Bose–Hubbard model on the two-leg ladder at filling 2/3

Each site of the infinite two-leg ladder holds any number of bosons, n = b†b. A site has 2 leg bonds and 1 rung bond.
H = −Σ_leg K_ij − Σ_rung K_ij + Σ u_i, with K_ij = b_i†b_j + h.c. and u = 15n(n − 1).
Bound e, the lowest energy per site at mean density ⟨n⟩ = 2/3.

Bounds and percentage ranges are rounded outwards (lower ends down, upper ends up). Gaps and other percentages come from the printed numbers.

Anderson's bound writes H as a sum of overlapping cluster Hamiltonians h, each at least its lowest level. A chemical potential handles the density: replacing u by v = u − 1.84n shifts e by −92/75. Each h conserves N = Σ n, so small N can be diagonalized (levels at or near the minimum are rounded down, to certified floors). For the tail of large N, h is bounded by a sum of one-site floors, since ±K_ij ≤ n_i + n_j.
A leg bond has h = −K₁₂ + (1/3)(v₁ + v₂). On |1, 1⟩, |2, 0⟩ (symmetrized) it is [−92/75, −2; −2, 658/75]. For N = 0…2 the lowest levels are 0, −1.6134, −1.612. For whole n the floor is 5n² − (496/75)n ≥ 8n − 721/75 on each end, so h ≥ 8N − 1442/75, which is at least 4.7733 from N = 3 on.
A rung bond has the same h as a leg bond.
So e ≥ 92/75 − 1.6134 + 1/2 × (−1.6134) ≥ −1.194.

For the star of bonds around a site, let h be 0.51u − 0.44n at the centre, plus the mean of 0.33u − 0.09n − K over its 2 leg neighbours, plus 0.16u − 0.05n − 0.5K for its rung neighbour. For N = 0…4 the lowest levels are 0, −1.131, −1.4172, −1.4171, −0.958. For whole n the floor is 7.65n² − 9.59n ≥ 5n − 6.94 on the centre, 2.475n² − 3.02n ≥ 5n − 6.14 on each of 2 tips and 2.4n² − 2.95n ≥ 5n − 6.3 on one tip, so h ≥ 5N − 25.52, which is at least −0.52 from N = 5 on. The stars add up to H with u replaced by u − 0.58n, so e ≥ 29/75 − 1.4172 ≥ −1.031.

Trial states bound e from above. The best Gutzwiller product of one-site states that was found has probabilities P(0), P(1), … ≈ 0.337, 0.659, 0.004, <0.001, … with |⟨b⟩| = 0.54. From its unrounded amplitudes, on-site energy 0.114 and hopping −0.882 give e ≤ −0.768. Products of clusters of 2 sites, holding all the rung bonds, give −0.802. Matrix-product states of bond dimension 2, 4, 8 and 12 give −0.859, −0.895, −0.901 and −0.903.

In the table, a cluster's bonds first have equal weights within a class, each with its share of its ends. Then each u, n and bond gets its own weight. The chemical potential is optimized for every entry. Sectors up to the listed N are certified one by one, on symmetric states, which hold the lowest level by Perron–Frobenius. A double star is a bond and every bond that touches it. 'With all neighbours' adds every adjacent site, and all bonds among them. A ball of radius 2 has the sites within two steps of one, and their bonds. Gaps from the reweighted bounds to −0.903 are relative to T = 1.04, the size of the hopping energy in the matrix-product state.
clusters | sites | N ≤ | states in the largest sector | e ≥ (equal) | e ≥ (reweighted) | gap | seconds
bonds | 2, 2 | 24 | 13 | −1.193 | −1.193 | 28% | 0.2
stars | 4 | 7 | 70 | −1.040 | −1.031 | 12% | 0.1
4-rings | 4 | 7 | 30 | −1.041 | −1.041 | 13% | 0.05
double stars | 6, 6 | 9 | 1001 | −1.017 | −0.992 | 8.6% | 1
two 4-rings on one bond | 6 | 9 | 518 | −0.998 | −0.987 | 8.1% | 0.3
bonds with all neighbours | 6, 6 | 9 | 1001 | −0.999 | −0.986 | 8.0% | 0.9
balls of radius 2 | 8 | 12 | 25362 | −0.956 | −0.946 | 4.1% | 6
4-rings with all neighbours | 8 | 12 | 12660 | −0.953 | −0.942 | 3.8% | 2

Once averaged over the lattice's symmetries, a state has the same ⟨n⟩, ⟨u⟩ and ⟨K⟩ throughout each class, and reweighting exploits that. The optimum of the equally weighted 4-rings with all neighbours has these uncertified averages:
part | averages | its best share of the class's u or K
α: 4 sites of degree 3 | ⟨n⟩ = 0.67, ⟨u⟩ = 0.143 | 0.77
β: 4 sites of degree 2 | ⟨n⟩ = 0.66, ⟨u⟩ = 0.150 | 0.23
2 leg bonds α–α | ⟨K⟩ = 0.69 | 0.46
2 rung bonds α–α | ⟨K⟩ = 0.67 | 0.84
4 leg bonds α–β | ⟨K⟩ = 0.76 | 0.54
2 rung bonds β–β | ⟨K⟩ = 0.77 | 0.16
After reweighting, ⟨u⟩ = 0.145 on sites, ⟨K⟩ = 0.73 on leg bonds and ⟨K⟩ = 0.71 on rung bonds. Leaving the weights of n, of u or of the bonds unoptimized gives −0.946, −0.948 or −0.953. With all weights free, also making equivalent sites agree on every P(n) up to n = 4 adds nothing visible. At the reweighted optimum (−0.942) the 8-site cluster has N = 5 and 6 with weights 0.67 and 0.33, and P(n) ≈ 0.338, 0.657, 0.005, <0.001, … on a site of degree 3, against 0.338, 0.657, 0.005, <0.001, … in the matrix-product state. Thus −0.942 ≤ e ≤ −0.903, and the Gutzwiller bound is too high by 12% to 17% of T.

With the hopping scaled by s, using reweighted bonds with all neighbours:
s | e ≥ | Gutzwiller e ≤ | its largest |⟨b⟩|
1/4 | −0.217 | −0.172 | 0.49
1/2 | −0.454 | −0.357 | 0.50
3/4 | −0.711 | −0.555 | 0.52
5/4 | −1.277 | −0.996 | 0.56
3/2 | −1.586 | −1.242 | 0.58
2 | −2.246 | −1.785 | 0.62
As e is concave in s, the true hopping energy at s = 1 is at least (−2.246 + 0.903)/1 = −1.343 and at most (−0.903 + 0.217)/0.75 < −0.914.